¹⁸F in the p1/2–s1/2–d5/2 shell model with a Gaussian force

¹⁸F is modelled as three protons and three neutrons outside an inert ¹²C core, in the finite basis of the orbits 0p1/2, 1s1/2 and 0d5/2 at ε = 0, 3.1 and 3.9 MeV. They interact only through the force v exp(−r₁₂²/b²), for oscillator orbitals of length b, with v = −36, −24, 0 and 0 MeV in triplet-even, singlet-even, triplet-odd and singlet-odd states. Bound the ground-state energy E, the lowest of 1,888 levels.

Bounds are rounded outwards (lower ones down, upper ones up). Gaps come from the printed numbers.

Diagonal elements of the interaction V, in MeV:
p1/2–p1/2, J = 0, 1: −1.37, −3.08
p1/2–s1/2, J = 0, 1: −3.46, −2.31 (T = 0) and 0, −0.77 (T = 1)
p1/2–d5/2, J = 2, 3: −3.03, −2.57 (T = 0) and −0.07, −1.20 (T = 1)
s1/2–s1/2, J = 0, 1: −1.95, −2.93
s1/2–d5/2, J = 2, 3: −1.11, −2.78 (T = 0) and −1.11, 0 (T = 1)
d5/2–d5/2, J = 0…5: −1.98, −1.74, −0.71, −1.44, −0.38, −2.82
Between J = 0 pairs in p1/2, s1/2, d5/2, V ≈ [−1.37, −0.31, −1.28; −0.31, −1.95, −0.64; −1.28, −0.64, −1.98].

Average over all determinants of protons (p1/2)² (s1/2)¹, neutrons (p1/2)² (s1/2)¹. Pair counts times means of the unrounded V, isospin 0 then 1, are 3·(−3.079) + 3·(−1.369) for p1/2–p1/2, 2·(−2.598) + 6·(−0.577) for p1/2–s1/2 and 0.75·(−2.930) + 0.25·(−1.953) for s1/2–s1/2. With Σε = 6.2, this centroid gives E ≤ −18.48.

H is the sum over 15 pairs of V + (ε₁ + ε₂)/5, whose lowest eigenvalues, with their (J, T), are at least −3.532 (1⁺, 0), −2.845 (0⁻, 0), −2.490 (0⁺, 1) and −2.248 (2⁻, 0). So E ≥ 15·(−3.532) ≥ −52.98. By Yang's bound one pair state holds at most 6·16/(2·20) = 12/5 pairs, so filling the multiplets gives E ≥ (36/5)·(−3.532) + (12/5)·(−2.845) + (27/5)·(−2.490) ≥ −45.71.

Minimizing ⟨H⟩ over two-body density matrices that obey necessary conditions gives a lower bound. Coupled to good angular momentum, the matrix has 30 entries. D, Q and G require ⟨O†O⟩ ≥ 0 for O = aa, a†a† and a†a, and T1 and T2 require ⟨O†O + OO†⟩ ≥ 0 for a†a†a† and a†a†a, in blocks labelled by the rank, parity and isospin of O. Where a row's optimum clearly violates a block not yet imposed, one is named.
conditions | blocks, largest size | E ≥ | gap | violated eigenvalue | time
D | 16, 3 | −52.98 | 2456% | G(0⁺, 1): −5.0 | 10 ms
DQ | 32, 3 | −44.57 | 1833% | G(0⁺, 1): −1.9 | 20 ms
DG | 36, 3 | −22.59 | 204% | T2(3/2⁻, 1/2): −0.069 | 20 ms
DQG | 52, 3 | −22.59 | 204% | T2(3/2⁻, 1/2): −0.069 | 20 ms
+T1 | 75, 8 | −22.57 | 203% | T2(3/2⁻, 1/2): −0.072 | 50 ms
+T2 | 102, 24 | −21.67 | 136% | – | 0.1 s
From above, Hartree–Fock (90 ms) gives −18.73 and diagonalization in the better parity sector (948 states, 40 ms) gives −19.83. So −21.67 ≤ E ≤ −19.83 MeV, with the lower bound from the +T2 row, whose own certificate isn't printed. Gaps to that upper bound are shares of 1.35 MeV, the trial state's gain below the centroid.

In the trial state, the DQG certificate's squares make up its gap of 2.76 MeV (G 87%, D 13%, Q under 1%). Of its 20 G blocks, these matter most. Listed, from unrounded values, are the lowest eigenvalue at the DQ optimum, the MeV lost if the block is dropped, its squares' value in the trial state, and the main transitions in its leading square.
block | eigenvalue | loss | value | transitions
(0⁺, 1) | −1.89 | 10 | 0.01 | 55% d5/2→d5/2, 34% p1/2→p1/2, 11% s1/2→s1/2
(1⁺, 0) | −0.58 | 1.3 | 0.31 | 94% d5/2→d5/2, 6% s1/2→s1/2
(3⁻, 0) | −0.50 | 0.75 | 0.28 | 88% d5/2→p1/2, 12% p1/2→d5/2
(1⁺, 1) | −0.42 | 0.61 | 0.71 | 49% p1/2→p1/2, 37% d5/2→d5/2, 14% s1/2→s1/2
(1⁻, 0) | −0.32 | 0.20 | 0.14 | 81% s1/2→p1/2, 19% p1/2→s1/2
(2⁻, 0) | −0.45 | 0.19 | 0.06 | 98% d5/2→p1/2
(2⁻, 1) | −0.66 | 0.17 | 0.28 | 94% d5/2→p1/2, 6% p1/2→d5/2
(2⁺, 0) | −0.57 | 0.099 | 0.19 | 65% d5/2→s1/2, 35% s1/2→d5/2

The orbits' occupations (uncertified), and the number of pairs in the fullest J = 0 isotriplet, with I the total spin:
optimum | p1/2 | s1/2 | d5/2 | pairs | ⟨I²⟩
DQ | 2.54 | 1.46 | 2.00 | 1.34 | −54.7
DQG | 3.35 | 1.06 | 1.59 | 2.99 | 0.1
+T1 | 3.32 | 0.94 | 1.74 | 2.96 | 0.3
+T2 | 3.39 | 1.16 | 1.46 | 2.77 | 1.9
Hartree–Fock | 4.00 | 2.00 | 0 | 3.00 | 2.0
diagonalization | 3.83 | 1.80 | 0.36 | 2.85 | 2.0

Neighbouring nuclei, with the same H, have these two lower bounds and upper bound:
nucleus | DQG | +T2, proton number fixed exactly | E ≤
¹⁶F | −9.88 | −7.15 | −7.00
¹⁷F | −17.16 | −15.78 | −15.51
¹⁸F | −22.59 | −21.24 | −19.83
¹⁹F | −28.17 | −26.33 | −25.83
²⁰F | −33.18 | −30.44 | −29.09
For ¹⁸F itself, fixing the proton number sharpens the result to E ≥ −21.24 MeV. Removing a neutron from ¹⁸F changes E by 4.05 to 5.73 MeV. E(¹⁷F) + E(¹⁹F) − 2E(¹⁸F) is between −2.45 and 1.14, which leaves its sign open.